Finite-size gap criteria for a qutrit chain with a matrix-product ground state

On an infinite chain with the states |0⟩, |1⟩, |2⟩, Ω has amplitudes ⋯A(s₁)A(s₂)⋯, where
A(0) = [[1,1], [1,2]]
A(1) = [[2,1], [2,−2]]
A(2) = [[1,2], [−2,−1]]
In H = Σhᵢ, each h projects 2 adjacent sites on the kernel of their density matrix in Ω. Bound the bulk gap Δ.

All bounds are rounded outwards (lower ones down, upper ones up). The percentage width comes from the printed bounds, as does the percentage after “at least”, which is rounded down.

The entries of A(s₁)A(s₂) give the 2-site states that occur in Ω:
(1,1): 2|00⟩ + 4|01⟩ − |02⟩ + 3|10⟩ + 6|11⟩ + 3|20⟩ + 6|21⟩ − 3|22⟩
(1,2): 3|00⟩ − |01⟩ + |02⟩ + 4|10⟩ + 3|12⟩ + 5|20⟩ − 3|21⟩
(2,1): 3|00⟩ + 6|01⟩ − 3|02⟩ + 6|12⟩ − 3|20⟩ − 6|21⟩
(2,2): 5|00⟩ − 3|01⟩ − 2|10⟩ + 6|11⟩ + 6|12⟩ − 4|20⟩ − 3|22⟩
They span 4 of 9 dimensions. Products of length 2 span all 2×2 matrices and 3 sites have exactly 4 zero-energy states. So on any longer stretch those differ only by their end indices, and Ω is the infinite chain's only one. The range of h is the orthogonal complement, spanned by these vectors:
|11⟩ − |12⟩ − |21⟩
|11⟩ + 2|22⟩
2|00⟩ + |01⟩ + 2|02⟩ − |10⟩ − |12⟩ + |22⟩
3|00⟩ − |01⟩ − |02⟩ + 5|10⟩ − 2|11⟩ − 2|12⟩ − 4|20⟩ + |21⟩
4|00⟩ − 2|01⟩ − 9|02⟩ − 6|10⟩ − |11⟩ − 2|12⟩ + 5|20⟩

H² is H plus anticommutators, and only those of overlapping terms can be negative. Projectors obey {h₁,h₂} ≥ −c(h₁ + h₂), where c² is the largest eigenvalue x < 1 of h₁h₂. Its distinct blocks with such an x above 0:
On the 27 states connected to |000⟩ h₁ and h₂ have ranks 15 and 15; x = 0.490
So c ≤ 0.7: H² ≥ (1 − 2c)H has coefficient −2/5 and fails.

Finite-size criteria. Let εₘ be the least nonzero level of m consecutive terms. Here ε₅ ≥ 0.1824, so for weights wⱼ the translates of (Σwⱼhⱼ)² sum to at least ε₅(Σwⱼ)²H/5, by Cauchy–Schwarz. That sum counts the products of terms n apart with weight qₙ = Σwⱼwⱼ₊ₙ. Compared with q₁H², it lacks only products of commuting terms, which are ≥ 0, and h² = h bounds its excess.
Knabe's flat weights: w = (1, 1, 1, 1, 1), q = (5, 4, 3, 2, 1), so 4H² + H ≥ (5²/5)·0.1824H, which is empty unless ε₅ > 1/5.
Gosset and Mozgunov's j(m + 1 − j): w = (5, 8, 9, 8, 5), q = (259, 224, 154, 80, 25), so 224H² + 35H ≥ (35²/5)·0.1824H, and Δ ≥ 0.0432.

The transfer map E(X) = ΣA(s)XA(s)ᵀ is [[6,5,5,6], [3,−3,−1,−2], [3,−1,−3,−2], [9,0,0,9]] on X₁₁,X₁₂,X₂₁,X₂₂. From (x + 2)(x − 15)(x² + 4x − 30) = 0 its top eigenvalue is λ = 15, with left eigenvector L = [[57,15], [15,47]] and right R = diag(2, 3). The next in modulus is −7.83, so the correlation length is 1.54.

One site has density matrix [[1183,143,91], [143,1627,191], [91,191,1015]]/3825. A single mode Σₓe^(ikx)(Oₓ − ⟨O⟩)Ω is orthogonal to Ω, so Δ is at most its energy f/S, where f and S are the Fourier sums over all x of ⟨O₀†HOₓ⟩ and of the connected Cₓ = ⟨O₀†Oₓ⟩. Cₓ and S come from unrounded values:
O | ⟨O⟩ | C₀, C₁, C₂ | f | k | S | Δ ≤
|0⟩⟨0| | 0.309 | 0.214, 0.0451, −0.0253 | 0.209 + 0.177 cos k | 2π/3 | 0.219 | 0.551
|0⟩⟨1| | 0.0374 | 0.424, 0.0268, 0.0250 | 0.529 + 0.0125 cos k | 0 | 0.539 | 1.01
|0⟩⟨2| | 91/3825 | 0.265, 0.0168, −0.0102 | 0.3333 + 0.04073 cos k | π/2 | 0.2846 | 1.18
|1⟩⟨0| | 0.0374 | 0.308, 0.0268, 0.0250 | 0.241 + 0.00175 cos k | 0 | 0.423 | 0.574
|1⟩⟨1| | 0.425 | 0.244, −0.0209, 0.0110 | 0.3089 + 0.04141 cos k | π | 0.3321 | 0.806
|1⟩⟨2| | 0.0499 | 0.263, −0.0836, 0.0436 | 0.318 − 0.0297 cos k | π | 0.612 | 0.569
|2⟩⟨0| | 91/3825 | 0.309, 0.0168, −0.0102 | 0.371 + 0.0209 cos k | π/3 | 0.338 | 1.13
|2⟩⟨1| | 0.0499 | 0.423, −0.0836, 0.0436 | 0.6196 − 0.01641 cos k | π | 0.7722 | 0.824
|2⟩⟨2| | 203/765 | 0.195, −0.0304, 0.0151 | 0.2605 − 0.003185 cos k | π | 0.3196 | 0.826
Optimizing a plane wave of one tensor B that replaces the A's on 1, 2, 3, 4, 5 sites (8, 24, 72, 216, 648 parameters, 2 s) gives Δ ≤ 0.144, 0.12566, 0.12553, 0.12552, 0.12552 at k = π.

The lower bounds from each length follow, except Knabe's, which is never positive. A semidefinite program also finds a γ for which H² − γH splits into positive m-term pieces and positive distant products, so Δ ≥ γ.
m | largest matrix | εₘ ≥ | Gosset–Mozgunov | unknowns in the program | γ | seconds
2 | 27 | 0.3001 | none | 15 | fails (≈ −0.33) | 0.01
3 | 81 | 0.2366 | none | 276 | 0.0671 | 0.1
4 | 243 | 0.2023 | 0.00273 | 3003 | 0.12518 | 8
5 | 729 | 0.1824 | 0.0432 | – | not run | 0.4

So 0.12518 ≤ Δ ≤ 0.12552, a width of 0.27% of the upper bound. The level ε₅ exceeds Δ by at least 45%.

Multiplying A(2) by t and rebuilding h gives these brackets, from γ on 3 terms and B on 4 sites:
t | correlation length | Δ
1/3 | 1.92 | 0.0455 to 0.0536
1/2 | 1.53 | 0.112 to 0.122
1 | 1.54 | 0.0671 to 0.126
2 | 3.02 | 0 to 0.0187
3 | 5.23 | 0 to 0.00292